Bounds on the magnetization curve of the spin-1 Heisenberg antiferromagnet on a bond-depleted simple cubic lattice, J = (1, 1)

Spins 1 sit on an infinite simple cubic lattice with 1/4 of its bonds removed. Its 3D cell has four sites (A1 to A3, B), and B(0,1,0) is B shifted by (0,1,0) cells. Each cell's nine bonds form two symmetry classes:
class 1, J₁ = 1: A1–B, A2–B, A3–B(0,1,0) (making three-arm stars)
class 2, J₂ = 1: A1–A2(0,0,1), A1–A2(1,1,1), A1–A3, A1–A3(1,0,1), A2–A3, A2–A3(0,−1,−1) (making a connected net)
H = Σ J Sᵢ·Sⱼ − h Σ Sᶻᵢ counts each bond once, with ħ = 1. Bound the ground-state energy per site e at every h ≥ 0, and the field h* at which all spins become polarized.

Decimal bounds and ranges are rounded outwards (lower ends down, upper ends up). Gaps come from the rounded bounds.

Let c₁, c₂ be the mean of ⟨S·S⟩ over each class, and m that of ⟨Sᶻ⟩, which by site letter is m = (3/4)m(A) + (1/4)m(B). Then e = (3/4)c₁ + (3/2)c₂ − hm. A piece with total spin T has Tᶻ ≤ T, so any rising line under its levels, plotted against T, is an operator inequality in Tᶻ. Averaged over the piece's symmetry copies, it holds for these means in any state. S₁, S₂, … are a piece's spins as listed, and a sum of spins shares its letter with its quantum number.

The bond A1–B has levels −2, −1, 1 at T = 0, 1, 2, so c₁ ≥ max[−2, m(A) + m(B) − 2, 2m(A) + 2m(B) − 3].
The bond A1–A2(0,0,1) likewise gives c₂ ≥ max[−2, 2m(A) − 2, 4m(A) − 3].
(a) On the five-arm star {A1, A3, B, A2(0,0,1), A3(1,0,1), A2(1,1,1)}, K = S₂+…+S₆ and T = S₁+K give S₁·K = (1/2)T(T+1) − (1/2)K(K+1) − 1. Its lowest level for each T is −2, −3, −4, −5, −6, −1, 5 at T = 0, 1, 2, 3, 4, 5, 6, and Tᶻ averages to 5m(A) + m(B). So
  c₁ + 4c₂ ≥ max[−6, 25m(A) + 5m(B) − 26, 30m(A) + 6m(B) − 31].
(b) On the square {A1, A2, A3, B} (opposite corners first), K = S₁+S₂, L = S₃+S₄ and T = K+L give K·L = (1/2)T(T+1) − (1/2)L(L+1) − (1/2)K(K+1). Its lowest level for each T is −6, −5, −3, 0, 4 at T = 0, 1, 2, 3, 4, and Tᶻ averages to 3m(A) + m(B). So
  2c₁ + 2c₂ ≥ max[−6, 3m(A) + m(B) − 6, 6m(A) + 2m(B) − 7, 9m(A) + 3m(B) − 9, 12m(A) + 4m(B) − 12].
(c) On the three-arm star {B, A1, A2, A3(0,−1,0)}, K = S₂+S₃+S₄ and T = S₁+K give S₁·K = (1/2)T(T+1) − (1/2)K(K+1) − 1. Its lowest level for each T is −2, −3, −4, −1, 3 at T = 0, 1, 2, 3, 4, and Tᶻ averages to 3m(A) + m(B). So
  3c₁ ≥ max[−4, 9m(A) + 3m(B) − 10, 12m(A) + 4m(B) − 13].
(d) On the four-arm star {A1, A3, A2(0,0,1), A3(1,0,1), A2(1,1,1)}, K = S₂+S₃+S₄+S₅ and T = S₁+K give S₁·K = (1/2)T(T+1) − (1/2)K(K+1) − 1. Its lowest level for each T is −2, −3, −4, −5, −1, 4 at T = 0, 1, 2, 3, 4, 5, and Tᶻ averages to 5m(A). So
  4c₂ ≥ max[−5, 20m(A) − 17, 25m(A) − 21].

Minimizing e under these, with c₁ ≤ 1, c₂ ≤ 1, |m(A)| ≤ 1 and |m(B)| ≤ 1, gives a broken line:
h | optimal c₁, c₂ | optimal m(A), m(B) | e ≥
0 to 2 | −4/3, −7/6 | 5/12, −1/4 | −11/4 − (1/4)h
2 to 3 | −1, −5/4 | 3/8, 1/8 | −21/8 − (5/16)h
3 to 9/2 | −1/4, −5/4 | 3/8, 7/8 | −33/16 − (1/2)h
9/2 to 13/2 | −1/16, −5/4 | 3/8, 1 | −123/64 − (17/32)h
13/2 to 17/2 | 1/4, −1 | 1/2, 1 | −21/16 − (5/8)h
17/2 to 10 | 1/3, −1/3 | 2/3, 1 | −1/4 − (3/4)h
above 10 | 1, 1 | 1, 1 | 9/4 − h
As e is concave in h, and its slope is at least −1, only the corners need proof, each by a positive combination of the inequalities. For example:
  h = 0: e = (3/8)(c₁ + 4c₂) + (3/8)c₁ ≥ −9/4 − 1/2 = −11/4
  h = 9/2: e = (3/8)(2c₁ + 2c₂ − 9m(A) − 3m(B)) + (3/4)c₂ ≥ −27/8 − 15/16 = −69/16
  h = 10: e = (−m(B)) + (3/4)(c₁ − 2m(A) − 2m(B)) + (3/2)(c₂ − 4m(A)) ≥ −1 − 9/4 − 9/2 = −31/4

Trial states give upper bounds. In the cone state the spins have azimuth 0° at A1, 0° at A2, 180° at A3, 180° at B, advancing by 180°, 180° and 180° per cell along the axes, and one polar angle θ. So e ≤ −(9/4) sin²θ + (9/4) cos²θ − h cos θ, which is least at cos θ = (1/9)h, up to 1.
State 1 has all spins up: c₁ = 1, c₂ = 1 and m = 1, so e ≤ 9/4 − h.

The pieces are added one at a time below. Gaps are relative to 2.250, the size of the trial energy at h = 0. The last column is what the inequalities allow once e is at most the trial energy, before that is rounded.
h | e ≥ from bonds | with (a) | with (b) | with (c) | with (d) | e ≤ | gap | m over its saturated value
0 | −4.500 | −3.000 | −3.000 | −2.750 | −2.750 | −2.250 (cone) | 22% | ≤ 0.44
2 | −4.500 | −3.500 | −3.250 | −3.250 | −3.250 | −2.472 (cone) | 35% | ≤ 0.64
4 | −4.750 | −4.375 | −4.167 | −4.167 | −4.063 | −3.138 (cone) | 41% | 0.09 to 0.77
6 | −5.250 | −5.250 | −5.125 | −5.125 | −5.110 | −4.250 (cone) | 38% | 0.25 to 0.88
8 | −6.500 | −6.500 | −6.313 | −6.313 | −6.313 | −5.805 (cone) | 23% | 0.44 to 0.98

Above h = 10 the lower bound equals the polarized state's energy, so h* ≤ 10. The cone is lower than that state up to h = 9. Small tilts εu, with u = 2, 2, −2, −1 on A1, A2, A3, B and reversed with each step along the first, second or third axis, do better. As Σ(uᵢ − uⱼ)² is 27 and 96 by class, they change a cell's energy by ε²/2 times hΣSᵢuᵢ² − ΣJSᵢSⱼ(uᵢ − uⱼ)² = 13h − 123, which is negative for h < 123/13. So 9.461 ≤ h* ≤ 10.000.